Temple–Kato bounds from the top down for a hindered plane rotor

(a) A plane rotor has H = −d²/dθ² + V with V = −(1/10) cos θ + (1/5) cos 2θ − cos 3θ, on 2π-periodic functions and in units of its rotational constant. E₀ < E₁ < … are its levels among states odd in θ. Starting from a crude lower bound on E₂, enclose E₁ and then E₀.
(b) As in (a), with V = −(1/10) cos θ + (1/2) cos 2θ − cos 3θ.

Bounds are rounded outwards (lower ones down, upper ones up), and energy variances are rounded up. Gaps and percentages come from the rounded numbers as printed.

(a) Writing ψ = f(θ) sin θ turns H into −∇² + V on f, where ∇²f = f″ + 2f′ cot θ, with weight sin²θ, and V gains the constant 1. With c = cos θ ∈ [−1, 1] and the constant 1 included, V = −4c³ + 2c²/5 + 29c/10 + 4/5.

Without V, level n is n(n + 2). Since
  V + 1/8 = −4c³ + 2c²/5 + 29c/10 + 37/40 = 4(c + 9/20)²(1 − c) + (11c/100 + 23/200) ≥ 0
min–max gives E₂ ≥ 8 − 1/8 = 63/8.

Write η for a state's mean energy and σ² for its variance. For χ = 1/10 + c, (H − 4)χ = −4c⁴ + 147c²/50 + 9c/100 − 8/25. Averaging over the normalized measure, ⟨cⁿ⁺²⟩/⟨cⁿ⟩ = (n + 1)/(n + 4) and odd moments vanish, so ⟨c²⟩ = 1/4, ⟨c⁴⟩ = 1/8, ⟨c⁶⟩ = 5/64 and ⟨c⁸⟩ = 7/128. Then
  ‖χ‖² = ⟨c² + c/5 + 1/100⟩ = 1/4 + 1/100 = 13/50
  (χ, (H − 4)χ) = ⟨−4c⁵ − 2c⁴/5 + 147c³/50 + 48c²/125 − 311c/1000 − 4/125⟩ = −1/20 + 12/125 − 4/125 = 7/500
  ‖(H − 4)χ‖² = ⟨16c⁸ − 588c⁶/25 − 18c⁵/25 + 28009c⁴/2500 + 1323c³/2500 − 3747c²/2000 − 36c/625 + 64/625⟩ = 7/8 − 147/80 + 28009/20000 − 3747/8000 + 64/625 = 2879/40000
so η₁ = 4 + (7/500)/(13/50) = 527/130 and σ₁² = (2879/40000)/(13/50) − (7/130)² < 0.274. As (H − E₁)(H − 63/8) ≥ 0, E₁ ≥ 527/130 − 0.274/(63/8 − 527/130) > 3.982.

Now E₁ ≥ 31/8 serves in Temple's inequality for the lowest level. For f = 1 − c/2, (H − 1)f = 2c⁴ − 21c³/5 − 21c²/20 + 3c/2 − 1/5. With the same moments,
  ‖f‖² = ⟨c²/4 − c + 1⟩ = 1/16 + 1 = 17/16
  (f, (H − 1)f) = ⟨−c⁵ + 41c⁴/10 − 147c³/40 − 9c²/5 + 8c/5 − 1/5⟩ = 41/80 − 9/20 − 1/5 = −11/80
  ‖(H − 1)f‖² = ⟨4c⁸ − 84c⁷/5 + 336c⁶/25 + 741c⁵/50 − 4919c⁴/400 − 147c³/100 + 267c²/100 − 3c/5 + 1/25⟩ = 7/32 + 21/20 − 4919/3200 + 267/400 + 1/25 = 281/640
so η = 1 + (−11/80)/(17/16) = 74/85 and σ² = (281/640)/(17/16) − (11/85)² < 0.397. Thus E₀ ≥ 74/85 − 0.397/(31/8 − 74/85) > 0.738.

Since E₀ ≤ 74/85, also (H − 74/85)(H − E₁) ≥ 0, and χ gives Kato's E₁ ≤ 527/130 + 0.274/(527/130 − 74/85) < 4.140.

So 0.738 ≤ E₀ ≤ 0.871, a gap of 7.1% of the height above the bottom of the well (1.88). Numerically (uncertified) E₀ ≈ 0.8174. On the same scale the lower bound misses it by 4.2%, and the upper by 2.9%. The interval 3.982 ≤ E₁ ≤ 4.140, around the numerical 4.0520, is 4.9% of the numerical spacing.

(b) With c = cos θ ∈ [−1, 1] and the constant 1 included, V = −4c³ + c² + 29c/10 + 1/2.

Without V, level n is n(n + 2). Since
  V + 1/3 = −4c³ + c² + 29c/10 + 5/6 = (c + 5/12)²(13/3 − 4c) + (35/432 − c/60) ≥ 0
min–max gives E₂ ≥ 8 − 1/3 = 23/3.

For χ = 1/10 + c, (H − 4)χ = −4c⁴ + 3c³/5 + 3c² − 21c/100 − 7/20. Averaging over the normalized measure, ⟨cⁿ⁺²⟩/⟨cⁿ⟩ = (n + 1)/(n + 4) and odd moments vanish, so ⟨c²⟩ = 1/4, ⟨c⁴⟩ = 1/8, ⟨c⁶⟩ = 5/64 and ⟨c⁸⟩ = 7/128. Then
  ‖χ‖² = ⟨c² + c/5 + 1/100⟩ = 1/4 + 1/100 = 13/50
  (χ, (H − 4)χ) = ⟨−4c⁵ + c⁴/5 + 153c³/50 + 9c²/100 − 371c/1000 − 7/200⟩ = 1/40 + 9/400 − 7/200 = 1/80
  ‖(H − 4)χ‖² = ⟨16c⁸ − 24c⁷/5 − 591c⁶/25 + 132c⁵/25 + 2887c⁴/250 − 42c³/25 − 20559c²/10000 + 147c/1000 + 49/400⟩ = 7/8 − 591/320 + 2887/2000 − 20559/40000 + 49/400 = 1603/20000
so η₁ = 4 + (1/80)/(13/50) = 421/104 and σ₁² = (1603/20000)/(13/50) − (5/104)² < 0.306. As (H − E₁)(H − 23/3) ≥ 0, E₁ ≥ 421/104 − 0.306/(23/3 − 421/104) > 3.963.

Now E₁ ≥ 23/6 serves in Temple's inequality for the lowest level. For f = 1, (H − 1/2)f = −4c³ + c² + 29c/10. With the same moments,
  (f, (H − 1/2)f) = ⟨−4c³ + c² + 29c/10⟩ = 1/4
  ‖(H − 1/2)f‖² = ⟨16c⁶ − 8c⁵ − 111c⁴/5 + 29c³/5 + 841c²/100⟩ = 5/4 − 111/40 + 841/400 = 231/400
so η = 1/2 + 1/4 = 3/4 and σ² = 231/400 − (1/4)² = 103/200. Thus E₀ ≥ 3/4 − (103/200)/(23/6 − 3/4) = 2157/3700 > 0.582.

Since E₀ ≤ 3/4, also (H − 3/4)(H − E₁) ≥ 0, and χ gives Kato's E₁ ≤ 421/104 + 0.306/(421/104 − 3/4) < 4.141.

So 0.582 ≤ E₀ ≤ 0.750, a gap of 8.8% of the height above the bottom of the well (1.91). Numerically (uncertified) E₀ ≈ 0.6627. On the same scale the lower bound misses it by 4.2%, and the upper by 4.6%. The interval 3.963 ≤ E₁ ≤ 4.141, around the numerical 4.0468, is 5.3% of the numerical spacing.